Ising network of five spins with a mode that stretches one bond and shortens another

With Pauli matrices X, Y, Z, and no cut-off on the quanta, whose energy is the unit,
H = h + a†a + gV(a + a†), g = 0.6,
h = X₁ + X₂ + X₃ + X₄ + X₅ + 0.25(Z₁Z₂ + Z₁Z₄ + Z₂Z₃ + Z₂Z₄ + Z₂Z₅ + Z₃Z₄ + Z₄Z₅),
V = Z₂Z₅ − Z₄Z₅.
Enclose the lowest energy E.

Bounds are rounded outwards (lower ones down, upper ones up). Gaps come from the printed numbers.

h has the lowest level −5.096. With |A|² = A†A, dropping |a + gV|² leaves h − 0.36V² ≥ −5.986, where
V² = 2 − 2Z₂Z₄.
The bound ignores the commutators
C = [h, V] = −2i(Y₂Z₅ + Z₂Y₅ − Y₄Z₅ − Z₄Y₅),
D = [V, C] = −4(X₂ + X₄) − 8X₅ + 8Z₂Z₄X₅,
C†C = 16 − 8(Y₂Y₄ + Z₂Z₄ − X₂X₅ − X₄X₅).

Eigenstates have ⟨[H, Va]⟩ = ⟨(C − V)a − gV²⟩ = 0. Adding cg times this and its adjoint turns the square into |a + g(1 − c)V − gcC|², and leaves h − g²[(1 + c²)V² − c(1 − c)D + c²C†C]. Its lowest level, a lower bound on E for any c, is at least −5.703 at c = 0.05, −5.515 at 0.1, −5.424 at 0.15, −5.429 at 0.2 and −5.529 at 0.25 (near the best of eleven values tried, 9 ms in all). For c = 0.15 the operator is
h − 0.3681V² + 0.0459D − 0.0081C†C = −0.8658 + X₁ + X₃ + 0.8164(X₂ + X₄) + 0.6328X₅ + 0.25(Z₁Z₂ + Z₁Z₄ + Z₂Z₃ + Z₂Z₅ + Z₃Z₄ + Z₄Z₅) + 0.0648(Y₂Y₄ − X₂X₅ − X₄X₅) + 1.051Z₂Z₄ + 0.3672Z₂Z₄X₅.

The adiabatic bound works with the coordinate q = (a + a†)/2 instead. The zero-point energy of an oscillator of frequency κ gives a†a ≥ (1 − κ²)q² − (1 − κ)/2, and what is left can be minimized at each q. The lowest level of h + 1.2qV is concave in q, so it lies above its chords, and its slope is at most 2.4 in size. At q = 0, ±0.2, …, ±1.4 it is at least −5.097, −5.129, −5.223, −5.379, −5.592, −5.856, −6.163, −6.504. With κ = 0.5 the worst piece is −4.74 − 1.065q + 0.75q² − 0.25, at q ≈ 0.710, so E ≥ −5.369. A finer and wider grid gives −5.362 at κ = 0.5, and a coherent state at q = 0 gives E ≤ −5.096.

Ritz gives −5.253 with 1 quantum, −5.289 with 2, −5.30232 with 4 and −5.3030080 with 8. From below, E ≥ x if every 32×32 pivot Fₙ = h + n − x − (n + 1)g²VFₙ₊₁⁻¹V is positive, where a completed square shows Fₙ ≥ n/2 for large n. With that and Ritz at 19 quanta, E is in [−5.3030084, −5.3030083] (40 ms). Relative to the shift from h's level (≈ 0.207) the gaps are 330% (square), 58% (commutator) and 28% (adiabatic).

uncertified means | h | V² | D | C†C
lowest level at c = 0 | −4.98 | 2.79 | 18.41 | 30.34
at c = 0.15 | −5.05 | 2.55 | 17.74 | 30.89
Ritz state, with ⟨a†a⟩ ≈ 0.13 | −4.87 | 2.43 | 15.26 | 31.18

As g varies, with the lower bounds on the left:
g | square | commutator (c) | adiabatic (κ) | E | coherent state
0.15 | −5.145 | −5.115 (0.15) | −5.112 (0.97) | [−5.107, −5.106] | −5.096
0.3 | −5.296 | −5.171 (0.15) | −5.157 (0.88) | [−5.138, −5.137] | −5.096
0.45 | −5.567 | −5.270 (0.15) | −5.224 (0.75) | [−5.198, −5.197] | −5.096
0.6 | −5.986 | −5.424 (0.15) | −5.362 (0.5) | [−5.304, −5.303] | −5.096
0.9 | −7.377 | −6.231 (0.1) | −6.438 (0.1) | [−6.048, −6.047] | −5.959
1.2 | −9.602 | −8.435 (0.05) | −8.741 (0.05) | [−8.266, −8.265] | −8.249